Choosing moments to bound the energy of a ring of 6 sites in the Hubbard model

The six sites have one orbital each, and the six bonds are 1–2–3–4–5–6 and 1–6. The Hamiltonian is H = −t Σ hᵢⱼ + U Σ nᵢ↑nᵢ↓, where hᵢⱼ = Σσ (c†ᵢσ cⱼσ + h.c.) hops along a bond. Here t = 1 and U = 12, so energies are in units of t.

E₀ is the lowest energy of this finite lattice model with four electrons. Which of nine families of constraints raise a lower bound on it most cheaply?

Bounds are rounded outwards (lower ones down, upper ones up, after a tiny safety margin that can shift even round values). Unless stated otherwise, gaps and percentages come from the printed numbers.

The one-electron levels are ±2 and ±1 (twice), so four free electrons leave an open shell, with two in the two orbitals at −1, at a total of −6.00. With the interaction, the best determinant found, which breaks spin symmetry with |n↑ − n↓| up to 0.73, gives E₀ ≤ −3.1490, and a numerical eigenvector of spin 1 over 225 determinants gives E₀ ≤ −3.9861. Their difference, 0.8371, serves as the correlation energy.

A ground state makes the matrix ⟨A†B⟩ positive semidefinite for A, B in any list of operators, and has ⟨A†(Σnᵢ − 4)⟩ = 0, so the least ⟨H⟩ under these conditions is a lower bound. The first list has 1, cᵢσ, nᵢ, nᵢ↑nᵢ↓, cᵢ↑cᵢ↓, the spins Sᵢ and their adjoints. Averaging over spin rotations and the 12 permutations of the sites that preserve H leaves 20 unknown moments, and the bound is −6.0001, which up to rounding is no better than dropping the interaction.

At site 1 the equations of motion are
  [c₁↑, H] = −c₂↑ − c₆↑ + 12n₁↓c₁↑,
  [n₁↓c₁↑, H] = 12n₁↓c₁↑ − (n₁↓c₂↑ − S⁻₁c₂↓ + c†₂↓c₁↑c₁↓) − (n₁↓c₆↑ − S⁻₁c₆↓ + c†₆↓c₁↑c₁↓).
They suggest some of these nine candidates, each taken together with adjoints, spin-rotated images and i ↔ j:
- Hubbard operators: nᵢ↓cᵢ↑ on the 6 sites
- singlet pairs: cᵢ↑cⱼ↓ − cᵢ↓cⱼ↑ on the 6 bonds
- triplet pairs: cᵢ↑cⱼ↑ on the 6 bonds
- spin-dressed electrons: Sᶻᵢcⱼ↑ + S⁻ᵢcⱼ↓ on the 6 bonds
- pair-dressed holes: c†ⱼ↓cᵢ↑cᵢ↓ on the 6 bonds
- electron triples: cᵢ↑cᵢ↓cⱼ↑ on the 6 bonds
- spin twists: Sᵢ×Sⱼ on the 6 bonds
- distant spin dressings: Sᶻᵢcₖ↑ + S⁻ᵢcₖ↓ on the 6 pairs i, k two bonds apart
- four-site density matrices: ρ ⪰ 0 on the 6 connected sets of four

Each round tries every candidate left. The table gives the share of the remaining gap that it closes, and in brackets the moments that it adds. Of those that close at least 2% and a third of the round's largest share, the best per added moment is kept. A row ends when its family is kept. We stop after six rounds. Figures for sets whose bounds aren't printed use unrounded values.

candidate | round 1 | round 2 | round 3 | round 4 | round 5 | round 6
Hubbard operators | 28% (6) | 76% (0)
singlet pairs | 0% (6) | 3% (1) | 3% (1) | 8% (1)
triplet pairs | 0% (3) | 0% (1) | 0% (1) | 0% (1) | 0% (1) | 0% (1)
spin-dressed electrons | 0% (14) | 62% (2) | 15% (2)
pair-dressed holes | 16% (13) | 53% (2) | 4% (2) | 6% (4) | 5% (4)
electron triples | 0% (12) | 0.1% (2) | 0% (2) | 0% (2) | 0% (2) | 0% (2)
spin twists | 0% (3) | 0% (1) | 0% (1) | 0% (1) | 0% (1) | 0% (1)
distant spin dressings | 0% (14) | 15% (6) | 5% (6) | 3% (10) | 4% (10) | 6% (13)
four-site density matrices | 86% (452)

round | added | moments | largest block | seconds for the kept set | E₀ ≥ | gap/correlation energy
1 | four-site density matrices | 472 | 20 | 0.7 | −4.2651 | 33%
2 | Hubbard operators | 472 | 20 | 0.6 | −4.0524 | 7.9%
3 | spin-dressed electrons | 474 | 20 | 0.8 | −4.0424 | 6.7%
4 | singlet pairs | 475 | 20 | 0.9 | −4.0380 | 6.2%
5 | pair-dressed holes | 479 | 20 | 0.9 | −4.0356 | 5.9%
6 | distant spin dressings | 492 | 20 | 1.4 | −4.0326 | 5.6%

The spin-dressed electrons work together with the four-site density matrices: they raise the bound by under 0.001 in round 1, but by 0.173 in round 2. Once the Hubbard operators are in, the gain from spin-dressed electrons falls from 0.173 to 0.0100. Leaving one family out of the final set multiplies its gap by 8.7 (four-site density matrices), 1.48 (Hubbard operators), 1.19 (spin-dressed electrons), 1.09 (singlet pairs), 1.07 (pair-dressed holes) and 1.06 (distant spin dressings).

Here are some uncertified moments of the optima found, beside the symmetry-averaged trial state's.

moment | round 1 | round 2 | round 6 | trial state
⟨n₁↑n₁↓⟩ | 0.009 | 0.007 | 0.007 | 0.007
⟨h₁₂⟩ | 0.824 | 0.757 | 0.751 | 0.743
⟨S₁·S₂⟩ | −0.185 | −0.117 | −0.110 | −0.102

The mean occupations per one-electron orbital, each rounded on its own, are:

level | round 1 | round 2 | round 6 | trial state
−2.000 | 1.918 | 1.615 | 1.597 | 1.578
−1.000 | 0.863 | 0.954 | 0.954 | 0.957
1.000 | 0.045 | 0.181 | 0.198 | 0.205
2.000 | 0.266 | 0.116 | 0.100 | 0.100

With the multipliers checked in interval arithmetic, the families kept give −4.0326 ≤ E₀ ≤ −3.9861. For other values of U, here is the bracket with the first list and Hubbard operators, and the share of it that one more family closes.

U | −8 | −2 | 1 | 2 | 4 | 8 | 16
E₀ ≤ | −17.699 | −8.096 | −5.549 | −5.191 | −4.698 | −4.207 | −3.864
E₀ ≥ | −18.082 | −8.493 | −5.835 | −5.722 | −5.593 | −5.488 | −5.422
singlet pairs | 0% | 0% | 0% | 0% | 0% | 0% | 0%
triplet pairs | 0% | 0% | 0% | 0% | 0% | 0% | 0%
spin-dressed electrons | 35% | 32% | 69% | 68% | 68% | 69% | 70%
pair-dressed holes | 16% | 5% | 3% | 3% | 3% | 2% | 1%
electron triples | 0% | 0% | 0% | 0% | 0% | 0% | 0%
spin twists | 0% | 0% | 0% | 0% | 0% | 0% | 0%
distant spin dressings | 4% | 12% | 32% | 20% | 10% | 5% | 3%
four-site density matrices | 91% | 82% | 94% | 93% | 93% | 94% | 96%